Electron capture from hydrogen (n = 2) into O⁷⁺ (n = 11)

An electron in ℝ³ has H = −½Δ − 8/r_A − 1/r_B in atomic units, with A and B fixed R apart. In ξ = (r_A+r_B)/R and η = (r_B−r_A)/R, the level 11nπ of OH⁸⁺ has axial angular momentum m = 1, no node in ξ and 9 nodes in η, and 12oπ has one more in η (the names are those of the united atom). How close do their energies E come for 35 ≤ R ≤ 55?

Bounds are rounded outwards (lower ones down, upper ones up). Percentages and the tables' bounds on the gap come from the printed numbers.

A's n = 11 parabolic state with n₁ = 0, n₂ = 9 has E ≈ −32/121 − 1/R − 297/(16R²) − 346.0/R³, and B's n = 2 state with n₂ = 0 has E ≈ −1/8 − 8/R + 48/R³. To order 1/R these uncertified curves meet at 7/(135/968) = 50.2, and with all their terms at 46.0. Their combinations have 9 + 0 = 9 or 10 nodes in η.

With E = −2p²/R², 2r_Ar_B(H−E) is the sum of X = −∂(ξ²−1)∂ + 1/(ξ²−1) + p²(ξ²−1) − 9Rξ on ξ > 1 and Y = −∂(1−η²)∂ + 1/(1−η²) + p²(1−η²) − 7Rη on |η| < 1. Both levels use X's lowest eigenvalue α, with Y's tenth or eleventh β. Those never coincide, so 11nπ and 12oπ can't cross. As α + β grows with p and vanishes at a level, the level is above a trial energy exactly when α + β > 0 there. On Laguerre and Legendre series, X and Y are diagonal plus a sum of squares. Dropping the squares beyond a cut gives exact floors under α and β, and zeroing the coefficients beyond it gives ceilings.
At R = 45.3 and p = 17.61, 11nπ has α ≤ −362.2 and β ≤ 361.9, so α + β ≤ −0.3, and 12oπ has α ≥ −362.3 and β ≥ 362.4, so α + β ≥ 0.1. In Y, 310.1(1−η²) − 317.1η crests at η = −0.51 with the value 391.2, 29.3 above 11nπ's β ≈ 361.9, so the electron has to tunnel from B to A.

At 45.3, cuts at N Laguerre and L Legendre terms give:
N | L | 11nπ | 12oπ | apart by at least | time
2 | 20 | [−0.653, −0.301] | [−0.525, −0.270] | overlap | 20 ms
3 | 23 | [−0.437, −0.302] | [−0.359, −0.289] | overlap | 20 ms
3 | 26 | [−0.3104, −0.3024] | [−0.3035, −0.3001] | overlap | 20 ms
3 | 29 | [−0.30373, −0.30276] | [−0.30288, −0.30190] | overlap | 20 ms
4 | 32 | [−0.302834, −0.302822] | [−0.301978, −0.301965] | 0.000844 | 20 ms
5 | 35 | [−0.302824, −0.302823] | [−0.301967, −0.301966] | 0.000856 | 20 ms

From 35 to 55 the two trade places. The last column has each one's probability (uncertified) of being on B's side of the crest in Y's potential.
R | 11nπ | 12oπ | gap ≤ | on B
35 | [−0.356, −0.355] | [−0.326, −0.325] | 0.031 | 0.92, 0.13
44.5 | [−0.3058, −0.3057] | [−0.3036, −0.3035] | 0.0023 | 0.93, 0.07
45 | [−0.3039, −0.3038] | [−0.3027, −0.3026] | 0.0013 | 0.79, 0.21
45.3 | [−0.3028234, −0.3028233] | [−0.3019665, −0.3019664] | 0.000857 | 0.47, 0.53
45.5 | [−0.30234, −0.30233] | [−0.30137, −0.30136] | 0.00098 | 0.22, 0.78
46 | [−0.3015, −0.3014] | [−0.2996, −0.2995] | 0.0020 | 0.03, 0.96
55 | [−0.293, −0.292] | [−0.271, −0.270] | 0.023 | <0.01, >0.99

A table says nothing between its rows, but the product RE falls as R grows, by the virial theorem. So on a stretch [x, y] the gap is at least (y × 12oπ's floor at y − x × 11nπ's ceiling at x)/y. For instance,
on [51.4, 55], (51.4×0.295 − 55×0.271)/55 ≥ 0.00469;
on [49.2, 51.4], (49.2×0.297 − 51.4×0.282)/51.4 ≥ 0.00228;
on [47.8, 49.2], (47.8×0.299 − 49.2×0.2882)/49.2 ≥ 0.00229;
on [45.367, 45.442], (45.367×0.30264 − 45.442×0.30156)/45.442 ≥ 0.000580;
on [45.297, 45.367], (45.297×0.30283 − 45.367×0.30178)/45.367 ≥ 0.000582;
on [45.224, 45.297], (45.224×0.30304 − 45.297×0.30198)/45.297 ≥ 0.000571;
on [37.4, 40.6], (37.4×0.341 − 40.6×0.311)/40.6 ≥ 0.00312;
on [35, 37.4], (35×0.355 − 37.4×0.319)/37.4 ≥ 0.0132.
23 stretches prove a gap of at least 0.000500, 46 stretches (1.5 s) prove 0.000800, and 77 stretches (2.5 s) prove 0.000840. So the least gap is in [0.000840, 0.000857], which fixes it to 2.0%; its top end is 0.69% of hydrogen's n = 2 binding energy.

The slopes of the two series differ by 7/R² − 37.1/R³ − 1182/R⁴ = 0.00273 at R = 45.3. With that, Landau–Zener theory (no bound) gives even odds of capture in one passage at the radial speed π(0.000857)²/(2 ln 2 × 0.00273) = 0.00061.